Bounds on the charge gap of a cube in the Hubbard model

The eight sites have one orbital each, and the 12 bonds are 1–2–3–4, 5–6–7–8, 1–4, 1–5, 2–6, 3–7, 4–8 and 5–8. The Hamiltonian is H = −t Σ hᵢⱼ + U Σ nᵢ↑nᵢ↓, where hᵢⱼ = Σσ (c†ᵢσ cⱼσ + h.c.) hops along a bond. Here t = 1 and U = 12, so energies are in units of t.

E(N) is the lowest energy of this finite lattice model with N electrons and any spin. We bound Δ = E(9) + E(7) − 2E(8).

Bounds are rounded outwards (lower ones down, upper ones up, after a tiny safety margin that can shift even round values). Differences and percentages come from the printed numbers.

The one-electron levels are ±3 and ±1 (three times), so eight free electrons close a shell below a gap of 2.000. The graph is bipartite, so particle–hole symmetry gives E(9) = E(7) + 12.

energy | N = 7 | N = 8 | N = 9 | second difference
free electrons | −11.000 | −12.000 | −11.000 | 2.000
least interaction energy | 0 | 0 | 12 | 12
best determinant found (upper bounds) | −3.156 | −1.947 | 8.844 | 9.582
Lanczos vector (upper bounds) | −4.140 | −2.440 | 7.860 | 8.600

The Lanczos vectors have spins 1/2, 0 and 1/2. To prove Δ > 0, lower bounds on E(7) and E(9) must add up to more than 2×(−2.440) = −4.880. For each N we minimize ⟨H⟩ over moments for which ⟨A†B⟩ is a positive semidefinite matrix and ⟨A†(Σnᵢ − N)⟩ = 0, averaging over the 48 permutations of the sites that preserve H, and verify the dual solution in interval arithmetic. For N = 7 and 9 every multiplet has a member with total Sᶻ = ½, so that is fixed too. Rung 0 draws A and B from 1, cᵢσ, nᵢ, nᵢ↑nᵢ↓, cᵢ↑cᵢ↓ and the spins Sᵢ, and each later rung adds a family, all together with adjoints, spin-rotated images and i ↔ j.

rung | added | most moments | seconds | E(7) ≥ | E(8) ≥ | E(9) ≥ | Δ ≥ | Δ ≤
0 | – | 33 | 0.2 | −11.001 | −12.001 | 0.999 | −5.122 | 27.722
1 | nᵢ↓cᵢ↑ on the 8 sites | 45 | 0.2 | −6.108 | −3.459 | 5.893 | 4.665 | 10.638
2 | Sᶻᵢcⱼ↑ + S⁻ᵢcⱼ↓ on the 12 bonds | 82 | 0.4 | −5.328 | −2.882 | 6.672 | 6.224 | 9.484
3 | Sᶻᵢcₖ↑ + S⁻ᵢcₖ↓ on the 12 pairs i, k two bonds apart | 141 | 0.9 | −5.110 | −2.584 | 6.890 | 6.660 | 8.888
4 | c†ᵢσ cⱼσ′ and cᵢσ cⱼσ′ on the 12 bonds | 188 | 1.3 | −5.093 | −2.584 | 6.907 | 6.694 | 8.888
5 | S⁺ᵢcⱼ↓ on the 12 bonds | 251 | 2.4 | −5.073 | −2.584 | 6.927 | 6.734 | 8.888
6 | Sᵢ×Sⱼ on the 12 bonds | 267 | 1.9 | −5.073 | −2.584 | 6.927 | 6.734 | 8.888
7 | nᵢcⱼ↑ on the 12 bonds | 345 | 3.3 | −4.984 | −2.581 | 7.016 | 6.912 | 8.882

Rung 1 is the first to prove Δ > 0. By the last, eight electrons are favoured over both 7 and 9 for every chemical potential between −2.440 + 4.984 = 2.544 and 7.016 + 2.440 = 9.456. From rung 1 on, the interaction provably widens the free gap of 2.000. Rung 2 shows that the determinants' 9.582 is too high. The last brackets on the three energies are 0.844, 0.141 and 0.844 wide, which makes that on Δ 1.970 wide, or 23% of the trial states' |Δ|.

Rung 7 gives these bounds when it is told less about the sector.

rung 7 with | E(7) ≥ | E(8) ≥ | E(9) ≥ | Δ ≥ | Δ ≤
no condition on Sᶻ | −5.051 | −2.581 | 6.949 | 6.778 | 8.882
only ⟨Σnᵢ⟩ = N | −5.052 | −2.581 | 6.948 | 6.776 | 8.882

These are some of the last rung's uncertified moments, with the symmetry-averaged trial states' in brackets.

moment | N = 7 | N = 8 | N = 9
⟨n₁⟩ | 0.875 (0.875) | 1.000 (1.000) | 1.125 (1.125)
Σ⟨nᵢ↑nᵢ↓⟩ | 0.138 (0.134) | 0.198 (0.182) | 1.138 (1.134)

Around other electron numbers, rung 7 gives:

N | E(N) ≥ | E(N) ≤ | Δ ≥ | trial Δ | Δ ≤
4 | −6.934 | −6.529 | – | – | –
5 | −7.218 | −6.721 | −0.106 | 1.047 | 2.041
6 | −6.614 | −5.866 | −0.470 | 0.871 | 2.367
7 | −4.984 | −4.140 | −0.915 | −0.026 | 1.662
8 | −2.581 | −2.440 | 6.912 | 8.600 | 8.882
9 | 7.016 | 7.860 | −0.915 | −0.026 | 1.662
10 | 17.386 | 18.134 | −0.470 | 0.871 | 2.367
11 | 28.782 | 29.279 | −0.106 | 1.047 | 2.041
12 | 41.066 | 41.471 | – | – | –